Sums of squares for a spin-½ chain with YXY, XX, XZ and ZX terms

Each site n ∈ ℤ has a spin ½, with Pauli matrices Xₙ, Yₙ, Zₙ, and

H = Σₙ [−YₙXₙ₊₁Yₙ₊₂ + XₙXₙ₊₁ − XₙZₙ₊₁ − ZₙXₙ₊₁].

Bound the ground-state energy per site, e, by writing H as a constant plus squares.

Bounds are rounded outwards (lower ones down, upper ones up). Gaps come from the printed numbers.

Term by term, e ≥ −4. Anticommuting terms do better, with a term shared among its translates where that helps: (−0.5X₁Z₂ − 0.5X₂Z₃)² = 0.5 and (X₁X₂ − 0.5Z₁X₂ − Y₂X₃Y₄ − 0.5Z₂X₃)² = 2.5, so e ≥ −√0.5 − √2.5 ≥ −2.289.

A square A†A has a nonnegative mean, and a Pauli string's lies in [−1, 1]. Write ≃ for equality once summed over translates.
A = 2 + X₁X₂ − Z₁X₂ − Z₂X₃ − Y₂X₃Y₄ has A†A = 8 + 4X₁X₂ − 4Z₁X₂ − 4Z₂X₃ − 4Y₂X₃Y₄ ≃ 8 + 4X₁X₂ − 8Z₁X₂ − 4Y₁X₂Y₃.
B = 2 − X₂Z₃ + X₃X₄ − X₃Z₄ − Y₁X₂Y₃ has B†B = 8 − 4X₂Z₃ + 4X₃X₄ − 4X₃Z₄ − 4Y₁X₂Y₃ ≃ 8 + 4X₁X₂ − 8X₁Z₂ − 4Y₁X₂Y₃.
The summand of H is then ≃ 0.125 A†A + 0.125 B†B − 2, so e ≥ −2.

Matrix-product states of bond dimension χ give e ≤ −1.744 (χ = 2), −1.781 (χ = 4) and −1.783 (χ = 8 to 32). From its unrounded means, the best has ⟨A†A⟩ = 0.867 and ⟨B†B⟩ = 0.867. With their weights these contribute 0.108 + 0.108 = 0.216, which up to rounding is its excess over −2. The best product state found has −1.618, which puts the correlation energy at about 0.165. Gaps to −1.783 below are fractions of that.

A semidefinite program finds the best squares built from all strings, of limited length, in a window of sites, with leftover terms of H bounded by their size:

most factors | most sites spanned | window | strings | e ≥ | gap | time
1 | 1 | 4 | 13 | −3.237 | 881% | 0.01 s
1 | 1 | 12 | 37 | −3.237 | 881% | 0.02 s
2 | 2 | 4 | 40 | −1.969 | 113% | 0.02 s
2 | 2 | 10 | 112 | −1.892 | 66% | 0.3 s
2 | 3 | 6 | 100 | −1.863 | 48% | 0.2 s
3 | 3 | 4 | 112 | −1.957 | 105% | 0.1 s
3 | 3 | 6 | 208 | −1.846 | 38% | 2 s
2 | 3 | 10 | 184 | −1.849 | 40% | 2 s

So −1.846 ≤ e ≤ −1.783. The lower bound comes from the row (3, 3, 6), by a separate certificate that is not printed. The row (2, 3, 6) falls from −1.863 to −1.882 when the squares may not use Yₙ anywhere, −1.873 without XₙXₙ₊₂, −1.872 without XₙXₙ₊₁, −1.870 without XₙYₙ₊₁, −1.870 without YₙXₙ₊₁, −1.869 without XₙZₙ₊₁, −1.869 without ZₙXₙ₊₁ and −1.868 without the identity. Other strings, which it uses no more than these, were not tested.

uncertified mean | best row's optimum | trial state
YₙXₙ₊₁Yₙ₊₂ | 0.320 | 0.224
XₙXₙ₊₁ | −0.528 | −0.568
XₙZₙ₊₁ | 0.499 | 0.496
ZₙXₙ₊₁ | 0.499 | 0.496